Closed-form bounds for a C₂₄H₁₈ hydrocarbon with four hexagons in the Hubbard model

The molecule is C₂₄H₁₈, with the SMILES C(=Cc1cccc2c(-c3ccccc3)cccc12)c1ccccc1. Its 24 carbons, numbered in that order, have one π orbital each, and the 27 bonds are 1–2–…–14, 15–16–17–18, 19–20–21–22–23–24, 1–19, 3–18, 7–18, 8–15, 9–14 and 19–24. The Hamiltonian is H = −t Σ hᵢⱼ + U Σ nᵢ↑nᵢ↓, where hᵢⱼ = Σσ (c†ᵢσ cⱼσ + h.c.) hops along a bond. Here t = 1 and U = 1, so energies are in units of t.

We bracket E₀, the lowest energy of this finite lattice model with 24 π electrons, from the bond graph and its spectrum. Working figures are rounded, while bounds come from interval arithmetic.

Bounds are rounded outwards (lower ones down, upper ones up), and working figures to the nearest. Gaps and percentages come from the printed bounds, and a percentage after “at least” is rounded down.

The graph is bipartite, with the 12 atoms 1, 3, 5, 7, 9, 11, 13, 15, 17, 20, 22 and 24 on one sublattice and 12 on the other, so by Lieb's theorem the ground state has spin 0. Its adjacency matrix A has no zero eigenvalues, and the eigenvalues are ±x, where y = x² solves y¹² − 27y¹¹ + 315y¹⁰ − … + 144 = 0. So x = 2.4493, 2.1712, 2.0738, 1.7321, 1.5024, 1.3624, 1.1028, 1 (three times), 0.7091 and 0.3925. Dropping the repulsion gives E₀ ≥ −2Σx ≥ −32.992.

Langer and Mattis's bound splits H − 6 by spin, into two copies of Tσ + 0.25Σsᵢ(nᵢσ − ½), where Tσ is one spin's hopping and sᵢ = 2nᵢ,−σ − 1 = ±1 is conserved. With s the diagonal matrix of those signs, each is at least −½tr√(A² + 0.0625 − 0.25(As + sA)). Changing sign on one sublattice reverses only the last term, so by concavity it can be dropped:
E₀ ≥ 6 − tr√(A² + 0.0625) ≈ 6 − 2(2.4620 + 2.1855 + 2.0888 + 1.7500 + 1.5231 + 1.3851 + 1.1308 + 3×1.0308 + 0.7519 + 0.4654) = −27.6700, and the certified bound is E₀ ≥ −27.670.

Counting closed walks avoids the eigenvalues. From tr A² = 54, Jensen's inequality gives E₀ ≥ 6 − 24√(9/4 + 0.0625) ≥ −30.497. The graph has 27 bonds, 36 two-bond paths, 49 three-bond paths, six three-armed stars and four 6-cycles, so tr A⁴ = 2×27 + 4×36 = 198 and tr A⁶ = 2×27 + 12×36 + 6×49 + 12×6 + 12×4 = 900. The Gauss rule with these moments of y = x² has nodes at the roots of 17y² − 101y + 87, 1.0453 and 4.8959, with weights 16.4913 and 7.5087. It can only overestimate √(y + 0.0625), whose fourth derivative is negative, so E₀ ≥ −28.078, which recovers 86% of the 2.827 that Jensen lost.

From above, the free determinant has double occupancy 1/4 on each atom, so E₀ ≤ 6 − 2Σx ≤ −26.991.

The free determinant Φ can also be mixed with Σ(nᵢ↑ − ½)(nᵢ↓ − ½)Φ. Φ's bond orders pᵢⱼ = (sign A)ᵢⱼ are 0.806 (1–2), 0.436 (1–19), 0.455 (2–3), 0.642 (3–4), 0.496 (3–18), 0.629 (4–5), 0.703 (5–6), 0.563 (6–7), 0.512 (7–8), 0.529 (7–18), 0.387 (8–9), 0.664 (8–15), 0.613 (9–10), 0.678 (10–11), 0.659 (11–12), 0.624 (15–16), 0.705 (16–17), 0.571 (17–18), 0.599 (19–20), 0.682 (20–21) and 0.656 (21–22) up to symmetry. Before rounding, they have Σp⁴ = 4.352 over all pairs and Σp³ = 6.559 over bonds. By Wick's theorem the new state has norm² v = (24 + 2×4.352)/16 = 2.044, and lies (32.991 + 2×6.559)/(4v) = 5.640 above Φ. This two-state mixture has about −26.991 + 2.820 − √(2.820² + v), and gives E₀ ≤ −27.332.

With the two-state mixture, −27.670 ≤ E₀ ≤ −27.332, a gap of 1.2% of that state's binding energy from separate atoms. A matrix-product state of bond dimension 200 reaches −27.381, so at least 14% of that gap is on the upper side. The ground state is also a trial state at any other U′, with energy E₀ + (U′ − 1)D, where D = Σ⟨nᵢ↑nᵢ↓⟩. Langer and Mattis's bound is −30.165 at U′ = 0.5 and −23.534 at U′ = 2, so (−23.534 + 27.381)/1 ≤ D ≤ (−27.381 + 30.165)/0.5. The mean double occupancy D/24 therefore lies between 0.160 and 0.232.